Choosing N-representability conditions beyond P, Q and G: 8 electrons in 7 orbitals of the cation C=CC=[OH+]

The cation C₃H₅O⁺ (SMILES C=CC=[OH+], with its heavy atoms numbered from the left). Bond lengths in Å: C1–C2 1.35; C2–C3 1.41; C1–H6 1.08. We keep 8 electrons in 7 localized RHF/6-31G orbitals, and freeze the other 22. Filled in the mean field: 1 = σ(C1–C2), 2 = sp(O), 3 = σ(C1–H6), 4 = π(C1–C2–C3). Empty: 5 = π*(C1–C2), 6 = σ*(C1–H6), 7 = σ*(C1–C2).

H = Σ h_pq E_pq + ½ Σ (pq|rs)(E_pq E_rs − δ_qr E_ps), where E_pq = a_p†a_q + b_p†b_q, and a and b annihilate up and down electrons. Our bounds are for this finite model, defined by these rounded integrals, with h_pq = h_qp, (pq|rs) = (qp|rs) = (rs|pq) and all others zero. Repulsion integrals under 8 were replaced by their mean field. All energies are in millihartree.
h11 = −3939, h22 = −2858, h33 = −3362, h44 = −3001, h55 = −2929, h66 = −2425, h77 = −2687, h12 = −8, h13 = −141, h16 = −44, h17 = −72, h23 = −1, h27 = −1, h36 = −314, h37 = −88, h45 = −104, h67 = −48
(11|11) = 754, (11|22) = 166, (11|33) = 419, (11|44) = 476, (11|55) = 514, (11|66) = 416, (11|77) = 678, (22|22) = 903, (22|33) = 134, (22|44) = 193, (22|55) = 162, (22|66) = 132, (22|77) = 170, (33|33) = 702, (33|44) = 323, (33|55) = 442, (33|66) = 647, (33|77) = 429, (44|44) = 424, (44|55) = 419, (44|66) = 314, (44|77) = 464, (55|55) = 511, (55|66) = 426, (55|77) = 518, (66|66) = 651, (66|77) = 424, (77|77) = 663
(13|13) = 16, (14|14) = 51, (15|15) = 26, (16|16) = 19, (17|17) = 147, (34|34) = 11, (35|35) = 34, (36|36) = 159, (37|37) = 22, (45|45) = 113, (47|47) = 23, (56|56) = 22, (57|57) = 39, (67|67) = 21
(11|16) = −9, (11|27) = −9, (11|36) = 104, (11|37) = 32, (11|45) = 10, (22|17) = −18, (22|27) = 20, (22|45) = −31, (33|13) = 24, (33|16) = 27, (33|17) = 90, (33|36) = 8, (33|45) = 105, (44|17) = −33, (44|36) = 56, (44|37) = 19, (44|45) = −38, (55|17) = 39, (55|36) = 100, (55|37) = 9, (55|45) = 49, (55|67) = −8, (66|13) = 15, (66|16) = 20, (66|17) = 91, (66|36) = −22, (66|45) = 98, (77|16) = −9, (77|27) = −8, (77|36) = 107, (77|37) = 22
(13|16) = 16, (13|17) = 13, (13|37) = 13, (13|45) = 9, (13|67) = 14, (14|15) = 8, (14|35) = 17, (14|47) = −8, (14|56) = 11, (14|57) = 40, (15|34) = 9, (15|35) = 13, (15|47) = 21, (15|56) = 10, (15|57) = 13, (16|37) = 12, (16|67) = 17, (17|36) = 38, (17|37) = −10, (17|45) = 97, (17|67) = −9, (34|35) = 19, (34|56) = 13, (35|46) = 13, (35|56) = 24, (35|57) = 15, (36|45) = 34, (36|67) = −11, (37|45) = −10, (37|67) = 17, (46|56) = 12, (56|57) = 11

How cheaply can we bound the energy E of the lowest singlet to within 0.5? The variational 2-RDM (two-electron reduced density matrix) lower bound, or bootstrap, is a semidefinite program. Its unknowns are the one- and two-body moments (expectation values), and it minimizes ⟨H⟩ under conditions that the true state meets. The moments that it finds, the minimizer, need not be those of any state. They can be taken real, and averaged over spin rotations and the changes of orbitals' signs that leave H unchanged. We start with the sum rules ⟨N⟩ = 8, ⟨E_pq N⟩ = 8⟨E_pq⟩ and ⟨S²⟩ = 0, and with ⟨O†O⟩ ≥ 0 for every O that removes two electrons (the P condition), adds two (Q) or moves one (G). At each step we try further conditions, going on to larger ones, up to a limit, if none gains much. We shortlist them by their results, and from that list keep the cheapest that meets the target, or else the cheapest that gains at least three quarters as much as the best.

For orbital 1, say, α1 = a1†a1, β1 = b1†b1, α1′ = 1 − α1, n1 = E11, m1 = 2 − n1, S1 is its spin, and z1, s1 and d1 project on zero, single and double occupation. A configuration lists the number of electrons in each orbital. The upper bound comes from a trial state, here the lowest singlet eigenvector, at −16908.75. Its main configurations, with their weights rounded down, are 2222000 95.5%, 2220200 1.9%, 1221101 0.77%, 2202020 0.73%, 2221100 0.32%, 0222002 0.28%. Numbers are computed in floating point unless they are called proved. Proved bounds are rounded outwards. Unproved energies and gains can be off by 1 in their last digit, as we round them so that they add up. Working uses the printed numbers, an expectation value given without working uses the unrounded moments, and a 0 may be a small number rounded.

Step 1. P, Q and G give −16913.85, which leaves a gap of 5.10. We show a few of the moments, rounded, in units of 10⁻⁴. We mostly pick ones that differ a lot from the trial state's, or that a test below depends on.
moment | meaning | trial state | minimizer
d6 | σ*(C1–H6) doubly occupied | 78 | 100
d7 | σ*(C1–C2) doubly occupied | 33 | 42
m3m4 | holes in σ(C1–H6) times holes in π(C1–C2–C3) | 29 | 119
m3n6 | holes in σ(C1–H6) times electrons in σ*(C1–H6) | 330 | 408
m4n6 | holes in π(C1–C2–C3) times electrons in σ*(C1–H6) | 27 | 110
S1·S6 | spin correlation of σ(C1–C2) and σ*(C1–H6) | 1 | 6
E63² | a pair from σ(C1–H6) to σ*(C1–H6) | −1743 | −1895
Against the trial state, the minimizer changes the terms of H that move no electrons by +6.3. Among the others, it saves most on moving a pair from σ(C1–H6) to σ*(C1–H6) (−2.4), then two electrons from σ(C1–C2) and π(C1–C2–C3) to π*(C1–C2) and σ*(C1–C2) (−1.9), then a pair from π(C1–C2–C3) to π*(C1–C2) (−1.5).
With K = n5 + n6 + n7 electrons excited, ⟨K(K − 1)⟩/⟨K⟩ would be 1 for double excitations alone. It is 1.01 in the trial state and 1.40 in the minimizer, whose excitations come in larger bunches.

To find the numbered tests, we scan thousands of simple inequalities at the minimizer, and pick a few that it breaks, favouring short ones with a large estimated gain.

(1) W = S5·S6 − S1·S6 vanishes unless σ*(C1–H6) has an unpaired electron. If only orbital 5 has one too, W ≥ −¾, and if only 1 has, W ≥ −¼. If both have, W is 0 in the quartet and ±½√3 in the doublets. So, rounding down, W ≥ −⅞ s6.
⟨⅞ s6 + S5·S6 − S1·S6⟩ = ⅞(6) + (−9) − 6 = −9.75, which is impossible. The trial state gives 6.8.

Erdahl's T1 condition is ⟨O†O + OO†⟩ ≥ 0 for any sum O of products of three annihilators. The three-body terms cancel.
(2) This tests the amplitude for moving two electrons from σ(C1–H6) and π*(C1–C2) to π(C1–C2–C3) and σ*(C1–H6) with the T1 operators u = b3a4a6, v = a3b5a6 and w = a3b3a5, writing (u,v) for ⟨u†v + vu†⟩.
(u,u) = ⟨β3α4α6 + β3′α4′α6′⟩ = ⟨α6 + β3′α4′ − β3′α6 − α4′α6⟩ = 103 + 34 − 101 − 27 = 9
(v,v) = ⟨α3β5α6 + α3′β5′α6′⟩ = ⟨α3′ − α3′β5 − α3′α6 + β5α6⟩ = 107 − 33 − 103 + 30 = 1
(w,w) = ⟨α3β3α5 + α3′β3′α5′⟩ = ⟨α5 + α3′β3′ − α3′α5 − β3′α5⟩ = 304 + 100 − 29 − 33 = 342
(u,v) = ⟨−a3†b5†b3a4⟩ = 8
(u,w) = ⟨−a4†a6†a5a3⟩ = 75
(v,w) = ⟨a6†b5†b3a5⟩ = −16
For O = 4u − 3v − w, (O,O) = 16(9) + 9(1) + 342 − 24(8) − 8(75) + 6(−16) = −393, which is impossible. The trial state gives 86. Mixing in 393/479 ≈ 82% of the trial state would repair it, so alone it can close at most that much of the gap.

(3) The spin of σ*(C1–C2) can't pair fully with σ(C1–C2) and π*(C1–C2) at once. They have spin j ≤ 1, and its product with a spin ½ is at least −(j + 1)/2. So S7·(S1 + S5) ≥ −s7.
⟨s7 + S1·S7 + S5·S7⟩ = 83 + (−55) + (−40) = −12, which is impossible. The trial state gives 7.1.

T2 is like T1, but for products of a creator followed by two annihilators. Braces limit O to some orbitals. Three sets in braces give the orbitals for each of O's three factors. We can ask that a few orbitals have a positive reduced density matrix, with only the electron numbers and spins that the other orbitals can complete. Its higher moments are new unknowns, shared with any other condition on those orbitals.
A condition's cost is its number of Lagrange multipliers: one for an equation or inequality, and r(r + 1)/2 for each spin block with r rows, which makes 3724 for P, Q and G. Its least eigenvalue is that of its matrix at the current minimizer, in the moments' units, with a row for each distinct product of operators. Its gain is the rise in the bound when we add it and solve again. A density matrix has a row for each allowed state. Higher moments are chosen to make the least eigenvalue as large as possible, even where kept conditions share them.
To search for good orbitals for a type of condition, we estimate the gains of many choices, solve with up to three of the most promising, and list the best. Other candidates may just take the orbitals of a numbered test. In all we solve with 18 conditions, and list 10.
condition | cost | least eigenvalue | gain
(2) alone | 1 | – | 0.43
T1 on {3}{3,6}{4,5} | 24 | −24 | 0.76
(3) for every choice of orbitals | 105 | – | 0.18
density matrix of {1,5,6} | 105 | −0.98 | 0.15
density matrix of {3,4,6} | 105 | −1.4 | 0.80
(1) for every choice of orbitals | 210 | – | 0.17
T1 on {3,4,5,6} | 220 | −28 | 1.52
density matrices of {1,3,6}, {3,4,6} and {3,5,6} | 315 | −1.5 | 1.35
T2 on {3,5,6} | 423 | −16 | 0.28
T2 on {3,6}†{4,5}{3,4,5,6,7} | 633 | −38 | 1.45
We keep T1 on {3,4,5,6}, and the gap falls to 3.58.

Step 2. The unit is now 10⁻⁵.
moment | meaning | trial state | minimizer
d6 | σ*(C1–H6) doubly occupied | 775 | 852
m1m3 | holes in σ(C1–C2) times holes in σ(C1–H6) | 108 | 786
m3n7 | holes in σ(C1–H6) times electrons in σ*(C1–C2) | 151 | 934
S5·S6 | spin correlation of π*(C1–C2) and σ*(C1–H6) | −113 | −187
E71E54 | electrons from σ(C1–C2) to σ*(C1–C2) and from π(C1–C2–C3) to π*(C1–C2) | −16074 | −17280
⟨K(K − 1)⟩/⟨K⟩ is 1.33, against 1.01 in the trial state.

(4) Let T = S2 + S5 + S6, the spin of sp(O), π*(C1–C2) and σ*(C1–H6), and X = s5 − s2 − s6. If just 5 is singly occupied, X = 1 and a spin is left over, so T² ≥ ¾. Otherwise X ≤ 0. So T² ≥ ¾X.
⟨T² − ¾X⟩ = ⟨(3/2) s2 + (3/2) s6 + 2 S2·S5 + 2 S2·S6 + 2 S5·S6⟩ = (3/2)(0) + (3/2)(154) + 2(0) + 2(0) + 2(−187) = −143, which is impossible. The trial state gives 107.

(5) The spin of σ*(C1–H6) can't pair fully with σ(C1–H6) and π*(C1–C2) at once. They have spin j ≤ 1. So S6·(S3 + S5) ≥ −s6.
⟨s6 + S3·S6 + S5·S6⟩ = 154 + (−45) + (−187) = −78, which is impossible. The trial state gives 52.

(6) X = β5 + β6 − α6 takes integer values, so X(X − 1) ≥ 0.
⟨½X(X − 1)⟩ = ⟨α6 − β5α6 + β5β6 − α6β6⟩ = 929 − 216 + 92 − 852 = −47, which is impossible. The trial state gives 35.

Doublet or quartet limits O to that spin.
We solve with 15 conditions, and list 10.
condition | cost | least eigenvalue | gain
density matrix of {5,6} | 15 | −12 | 0.12
density matrix of {2,5,6} | 105 | −3.0 | 0.12
density matrix of {3,5,6} | 105 | −3.5 | 0.21
density matrix of {1,3,7} | 105 | −11 | 0.40
(4) for every choice of orbitals | 105 | – | 0.12
T1 on {6,7}{1,3,6}{1,3,7} | 181 | −148 | 0.85
density matrices of {1,3,7}, {1,5,7} and {3,6,7} | 315 | −11 | 0.83
quartet T1 | 630 | −59 | 0.31
T2 on {3,6}†{4,5}{3,4,5,6,7} | 633 | −67 | 0.38
T2 on {1,3,4,5,6,7}†{7}{1,3,4} | 837 | −135 | 0.82
We keep T1 on {6,7}{1,3,6}{1,3,7}, and the gap falls to 2.73.

Step 3. The unit is now 10⁻⁴.
moment | meaning | trial state | minimizer
z1 | σ(C1–C2) empty | 33 | 42
m1m3 | holes in σ(C1–C2) times holes in σ(C1–H6) | 11 | 66
m3n7 | holes in σ(C1–H6) times electrons in σ*(C1–C2) | 15 | 60
S1·S5 | spin correlation of σ(C1–C2) and π*(C1–C2) | 18 | 25
E71² | a pair from σ(C1–C2) to σ*(C1–C2) | −1096 | −1182
⟨K(K − 1)⟩/⟨K⟩ is 1.23, against 1.01 in the trial state.

(7) The spin of π*(C1–C2) can couple to σ(C1–C2) only while that holds one electron, and S1·S5 is −¾ in a singlet and ¼ in a triplet. So S1·S5 ≤ ¼ s1.
⟨¼ s1 − S1·S5⟩ = ¼(84) − 25 = −4, which is impossible. The trial state gives 3.5. So alone it can close at most 4/7.5 ≈ 53% of the gap.

T2′ extends T2 by letting each of its two squares add its own single annihilators, on any of the same orbitals, to O.
We solve with 24 conditions, and list 10.
condition | cost | least eigenvalue | gain
(7) alone | 1 | – | 0.01
density matrix of {1,3,7} | 105 | −0.53 | 0.12
quartet T1 on {1,3,4,5,6,7} | 210 | −5.8 | 0.34
T1 on {1,3,5,6} | 220 | −4.8 | 0.22
T1 on {1,4}{4,7}{3,4,5,7} | 238 | −15 | 0.31
density matrices of {1,3,7}, {1,5,7} and {3,6,7} | 315 | −0.65 | 0.36
T2 on {1,5,7} | 423 | −5.2 | 0.06
T1 on {1,3,4,5,7} | 875 | −18 | 0.89
T2′ on {3,4,5,7}†{1,3}{1,4,7} | 1695 | −10 | 0.31
T1 on {1,3,5}{1,4,5,6,7}{3,4,5,6,7} | 2143 | −20 | 1.82
We keep T1 on {1,3,5}{1,4,5,6,7}{3,4,5,6,7}, and the gap falls to 0.91.

Step 4.
moment | meaning | trial state | minimizer
n5 | electrons in π*(C1–C2) | 546 | 565
m1m3 | holes in σ(C1–C2) times holes in σ(C1–H6) | 11 | 29
m3n5 | holes in σ(C1–H6) times electrons in π*(C1–C2) | 46 | 72
E54² | a pair from π(C1–C2–C3) to π*(C1–C2) | −2781 | −2834
E71E54 | electrons from σ(C1–C2) to σ*(C1–C2) and from π(C1–C2–C3) to π*(C1–C2) | −1607 | −1646
Against the trial state, the minimizer changes the terms of H that move no electrons by +1.92. Among the others, it saves most on moving two electrons from σ(C1–C2) and π(C1–C2–C3) to π*(C1–C2) and σ*(C1–C2) (−0.65), then a pair from π(C1–C2–C3) to π*(C1–C2) (−0.59), then a pair from σ(C1–C2) to σ*(C1–C2) (−0.32).

We solve with 23 conditions, and list 12. From a long list like this one we also drop some at random, but never the best of all.
condition | cost | least eigenvalue | gain
T1 on {1,3,6,7} | 220 | 0 | 0.00
T2 on {1,3,5,6,7}†{4}{5,6,7} | 585 | −0.25 | 0.00
T1 on {1,3,4,5,7} | 875 | −0.79 | 0.01
density matrix of {1,3,6,7} | 902 | −0.09 | 0.20
T1 on {1,3,4,5,6,7} | 2695 | −1.8 | 0.14
T2 on {1,3,4,6,7}†{6,7}{1,3,4,5} | 4060 | −0.91 | 0.04
all of T1 | 6958 | −1.8 | 0.14
T2 on {1,3,4,5,7} | 9150 | −4.1 | 0.16
T2′ on {1,3,4,5,7} | 10455 | −5.0 | 0.24
T2 on {1,3,5,6,7}†{1,3,4,5}{4,5,6,7} | 12015 | −3.9 | 0.20
T2 on {1,3,4,5,6,7}†{1,3,4,6,7}{1,3,5,6,7} | 25005 | −5.9 | 0.54
T2′ on {1,3,4,5,6,7} | 30201 | −12 | 0.81
The last addition has cut the gain of T1 on {1,3,4,5,7} from 0.89 to 0.01. We keep T2 on {1,3,4,5,6,7}†{1,3,4,6,7}{1,3,5,6,7}, and the gap falls to 0.37.

These four additions cost 27549, and meet the target. Leaving out each addition in turn would lose 0.00, 0.00, 0.01 and 0.54. So T1 on {1,3,5}{1,4,5,6,7}{3,4,5,6,7}, the costliest that the target can spare, could now be dropped, which would save 2143 and leave a gap of 0.38. For comparison, P, Q and G would leave 0.77 with all of T1 at a cost of 6958, or 0.10 with all of T2′ at a cost of 74781.

For the conditions that we kept, the Lagrange multipliers write H as a constant plus terms with nonnegative expectation values (a sum-of-squares certificate, too long to print). Rounding them and the trial state, checking in exact arithmetic and rounding the result outwards proves −16909.12 ≤ E ≤ −16908.74.
Evaluating the certificate in the trial state shows where the remaining gap is, rounded so as to add up: 0.01 in P, 0.05 in Q, 0.12 in G, 0.01 in T1 on {1,3,5}{1,4,5,6,7}{3,4,5,6,7} and 0.18 in T2 on {1,3,4,5,6,7}†{1,3,4,6,7}{1,3,5,6,7}. The other conditions have under 0.01 each.